A two-dimensional donor in a disc with a magnetic field and a flux line: Temple and Lehmann bounds

In effective atomic units, H = ½(−i∇ + A)² − 2/r acts in the 2D continuum region r < 5, with ψ = 0 at r = 5. The vector potential A_φ = 0.05r + 0.5/r describes a uniform field B = 0.1 and a line of 0.5 flux quanta at the centre. States go as e^(imφ). The wave function is regular at r = 0. Enclose E, the lowest level with m = −2. Levels are counted within that sector.

Bounds, including intermediate ones, are rounded outwards (lower ones down, upper ones up). Gaps and percentages come from the printed numbers.

If E < ρ ≤ E₂, the second level, then (H − E)(H − ρ) ≥ 0. That gives Temple's E ≥ ⟨H⟩ − variance/(ρ − ⟨H⟩) whenever ⟨H⟩ < ρ. Here ½(m/r + A_φ)² = 1.125/r² − 0.075 + 0.00125r², so the kinetic energy has angular momentum 3/2. The terms −0.075 + 0.00125r² are at least −0.075. Removing the wall at r = 5 lowers every level, to the Coulomb level n = 3/2 + 3/2 = 3, so E₂ ≥ −2²/(2·3²) − 0.075 ≥ −0.2973. A share 0.65 of the kinetic energy holds −2/r above its level n = 2, −0.5/0.65. The other 0.35 sees the empty cavity, whose second level exceeds 1.193, so E₂ ≥ 0.35·1.193 − 0.5/0.65 − 0.075 ≥ −0.4267. The tangent 2/r ≤ 1/r² + 1 turns the empty cavity's Bessel order 3/2 into 1/2. That function's second positive zero exceeds 6.283, so E₂ ≥ 6.283²/50 − 1 − 0.075 ≥ −0.2855. Rounding down, take ρ = −0.29.

Put r = 5x and write the radial function as r^(3/2) f(x). On 0 < x < 1,
  Hf = [−16x f″ − 64f′ − (320 + 60x − 25x³)f]/(800x).
The measure is x⁴ dx, and f needs f(1) = 0. The first four basis functions are
  f₁ = 1 − x,  Hf₁ = −(8/25)/x + 13/40 + (3/40)x + (1/32)x² − (1/32)x³
  f₂ = x − x²,  Hf₂ = −(2/25)/x − 1/5 + (13/40)x + (3/40)x² + (1/32)x³ − (1/32)x⁴
  f₃ = x² − x³,  Hf₃ = −1/5 − (1/25)x + (13/40)x² + (3/40)x³ + (1/32)x⁴ − (1/32)x⁵
  f₄ = x³ − x⁴,  Hf₄ = −(9/25)x + (4/25)x² + (13/40)x³ + (3/40)x⁴ + (1/32)x⁵ − (1/32)x⁶
i, j | ⟨fᵢ, fⱼ⟩ | ⟨fᵢ, Hfⱼ⟩ | ⟨Hfᵢ, Hfⱼ⟩
1, 1 | 1/105 | −469/144000 | 160967/63360000
1, 2 | 1/168 | −3029/2016000 | 453883/253440000
2, 2 | 1/252 | −103/198000 | 6132991/3843840000
1, 3 | 1/252 | −197/277200 | ≈0.00151248198
2, 3 | 1/360 | −181/2217600 | ≈0.00161230482
3, 3 | 1/495 | 2917/14414400 | ≈0.00180264753
1, 4 | 1/360 | −709/2217600 | ≈0.00141250323
2, 4 | 1/495 | 197/1601600 | 5401597/3203200000
3, 4 | 1/660 | 47441/144144000 | ≈0.00199131243
4, 4 | 1/858 | 153/364000 | ≈0.00226606867

Alone, f₁ has ⟨H⟩ = −3283/9600 ≈ −0.3420 and variance 0.1498. Subtracting 0.1498/0.052 ≈ 2.88 gives E ≥ −3.23.
The 2×2 secular equation 4224000ε² − 14272ε − 1007115 = 0 has roots −0.48660 and 0.48999 (rounded up), so E ≤ −0.48660. Lehmann's vector, which maximizes the Temple bound, is near
  f = 4f₁ − 3f₂ = 4 − 7x + 3x²,
  Hf = −(26/25)/x + 19/10 − (27/40)x − (1/10)x² − (7/32)x³ + (3/32)x⁴,
with ⟨H⟩ = −57473/125400 ≈ −0.458 and variance 0.05580. Subtracting 0.05580/0.168 ≈ 0.332 gives E ≥ −0.790.
The 3×3 secular equation ε³ − 1.61248ε² − 0.827272ε + 0.169008 ≈ 0 has roots −0.53325, 0.15958 and 1.9862 (rounded up), so E ≤ −0.53325. Lehmann's vector is near
  f = 8f₁ − 14f₂ + 7f₃ = 8 − 22x + 21x² − 7x³,
  Hf = −(36/25)/x + 4 − (423/100)x + (59/40)x² − (13/80)x³ + (21/32)x⁴ − (7/32)x⁵,
with ⟨H⟩ ≈ −0.5199 and variance 0.02951. Subtracting 0.02951/0.2299 ≈ 0.1284 gives E ≥ −0.649.
The 4×4 secular equation ε⁴ − 5.18945ε³ + 2.97069ε² + 2.58743ε − 0.386288 ≈ 0 has roots −0.54258, 0.13349, 1.2174 and 4.3812 (rounded up), so E ≤ −0.54258. Lehmann's vector is near
  f = 17f₁ − 48f₂ + 51f₃ − 19f₄ = 17 − 65x + 99x² − 70x³ + 19x⁴,
  Hf = −(8/5)/x + 197/40 − (381/40)x + (8373/800)x² − (701/160)x³ + (267/160)x⁴ − (35/16)x⁵ + (19/32)x⁶,
with ⟨H⟩ ≈ −0.5405 and variance 0.007382. Subtracting 0.007382/0.2505 ≈ 0.0295 gives E ≥ −0.5700.

More polynomials close the gap, which is given relative to Δ = E₂ − E ≈ 0.677:
functions | Ritz upper | Temple with Ritz's vector | Lehmann lower | gap/Δ | seconds
1 | −0.3 | −3.3 | −3.3 | 4.4 | 0.002
2 | −0.48 | −1.03 | −0.79 | 0.46 | 0.002
3 | −0.53 | −0.73 | −0.64 | 0.16 | 0.004
4 | −0.542 | −0.582 | −0.568 | 0.038 | 0.004
6 | −0.54366 | −0.54394 | −0.54382 | 2.4e-4 | 0.007
8 | −0.54366771 | −0.54366814 | −0.54366792 | 3.1e-7 | 0.01
11 | −0.5436677150686 | −0.5436677150727 | −0.5436677150703 | 2.5e-12 | 0.02

The lower bound that each floor gives, with four functions (the last is min Hψ/ψ for a polynomial with one node):
floor | ρ | Lehmann
free atom | −0.2973 | −0.5683
shared kinetic energy | −0.4267 | −0.5975
inverse-square tangent | −0.2855 | −0.5671
local energy | 0.133 | −0.5452
At ρ = −0.29, raising the lower bound from −0.568 to −0.5436677150703 closes 94% of the 4-function gap.

Local-energy bounds on the lowest level at five values of m:
m | lower | upper
1 | −0.39367 | −0.39366
0 | −1.97407 | −1.97406
−1 | −2.02407 | −2.02406
−2 | −0.54367 | −0.54366
−3 | −0.14200 | −0.14199
So E lies above the lowest levels of m = 0 and −1, and below every level of m = 1 and −3.